Is there a gap in a qutrit chain with the moves 02 ↔ 11 ↔ 20 and 12 ↔ 21?

Each site of an infinite chain has the states |0⟩, |1⟩, |2⟩, and H = Σhᵢ, where hᵢ acts on 2 consecutive sites as P₁ + P₂, with orthogonal projectors on
P₁: 2|02⟩ − |11⟩ + 2|20⟩
P₂: |12⟩ − 2|21⟩
Bound Δ, the infimum of the positive spectrum over all finite defects and domain walls between zero-energy states.

All bounds are rounded outwards (lower ones down, upper ones up). The factor after “at least” comes from the printed bounds, and is rounded down.

The moves conserve the count N(1) + 2N(2). Up to period 3, the repeating patterns on which no term acts are 0, 2, 01 and 001.

Upper bounds. H maps a finite defect in such patterns only to other shapes and positions of it, and any positive level among these is at least Δ (z is the Bloch phase per step, tried at ±1). A search of hundreds of defects for low levels gave these examples:
- …222 1 222… only hops, in steps of 1. On it 5H = 5 − 2z − 2z⁻¹. At z = 1 this is 1/5.
- …000 2 000… and …000 11 000… form a closed class, which travels in steps of 1. On it 9H = [[8+4z+4z⁻¹,−2−2z⁻¹], [−2−2z,1]]. At z = −1 there is 1 zero mode, and the next level is 1/9.
- …000 22 000… reaches more than 1000 shapes. Keeping 3, 10, 40, 200, 1000 of them, always adding the narrowest neighbour (widths up to 3, 4, 6, 11, 21), and minimizing ⟨H²⟩/⟨H⟩, which ignores zero modes, gives Δ ≤ 0.915, 0.283, 0.0277, 0.0198, 0.0197, the last at z = 1.

On 3 sites, h₁+h₂ splits the strings on which it acts into connected classes:
002 011 020 110 200: [[4,−2,4,0,0], [−2,1,−2,0,0], [4,−2,8,−2,4], [0,0,−2,1,−2], [0,0,4,−2,4]]/9, eigenvalues 0 (×3), 5/9, 13/9
012 021 102 111 120 201 210: [[9,−18,0,0,0,0,0], [−18,56,0,−10,0,20,0], [0,0,20,−10,20,0,0], [0,−10,−10,10,−10,−10,0], [0,0,20,−10,29,0,−18], [0,20,0,−10,0,20,0], [0,0,0,0,−18,0,36]]/45, characteristic polynomial x³(2025x⁴ − 8100x³ + 11225x² − 6250x + 1164), eigenvalues 0 (×3), 0.390, 0.708, 1.29, 1.61
022 112 121 202 211 220: [[20,−10,0,20,0,0], [−10,14,−18,−10,0,0], [0,−18,45,0,−18,0], [20,−10,0,40,−10,20], [0,0,−18,−10,41,−10], [0,0,0,20,−10,20]]/45, characteristic polynomial x²(2025x⁴ − 8100x³ + 11201x² − 6202x + 1112), eigenvalues 0 (×2), 0.347, 0.796, 1.20, 1.65
122 212 221: [[1,−2,0], [−2,5,−2], [0,−2,4]]/5, eigenvalues 0, 3/5, 7/5

Lower bounds. Let εₘ be the least nonzero level of m consecutive terms with open ends. Terms more than 1 apart commute, so their products are ≥ 0, and ‖h‖ ≤ 1. Squaring the block and adding its translates, as Knabe did, then gives Δ ≥ (mεₘ − 1)/(m − 1), which no length below makes positive. A semidefinite program also looks for a γ for which H² − γH splits into positive m-term pieces and positive distant products, so Δ ≥ γ.
m | largest matrix | εₘ ≥ | in the class of | unknowns in the program | γ | seconds
2 | 7 | 0.3465 | 022 | 2 | fails (≈ −0.30) | 0.02
3 | 19 | 0.1745 | 0022 | 26 | fails (≈ −0.077) | 0.04
4 | 51 | 0.1067 | 00122 | 289 | fails (≈ −0.030) | 0.2
5 | 141 | 0.0674 | 000122 | 2952 | fails (≈ −0.014) | 7

So Δ ≤ 0.0197, and none of these lower bounds is positive. The level ε₅ exceeds Δ by a factor of at least 3.4.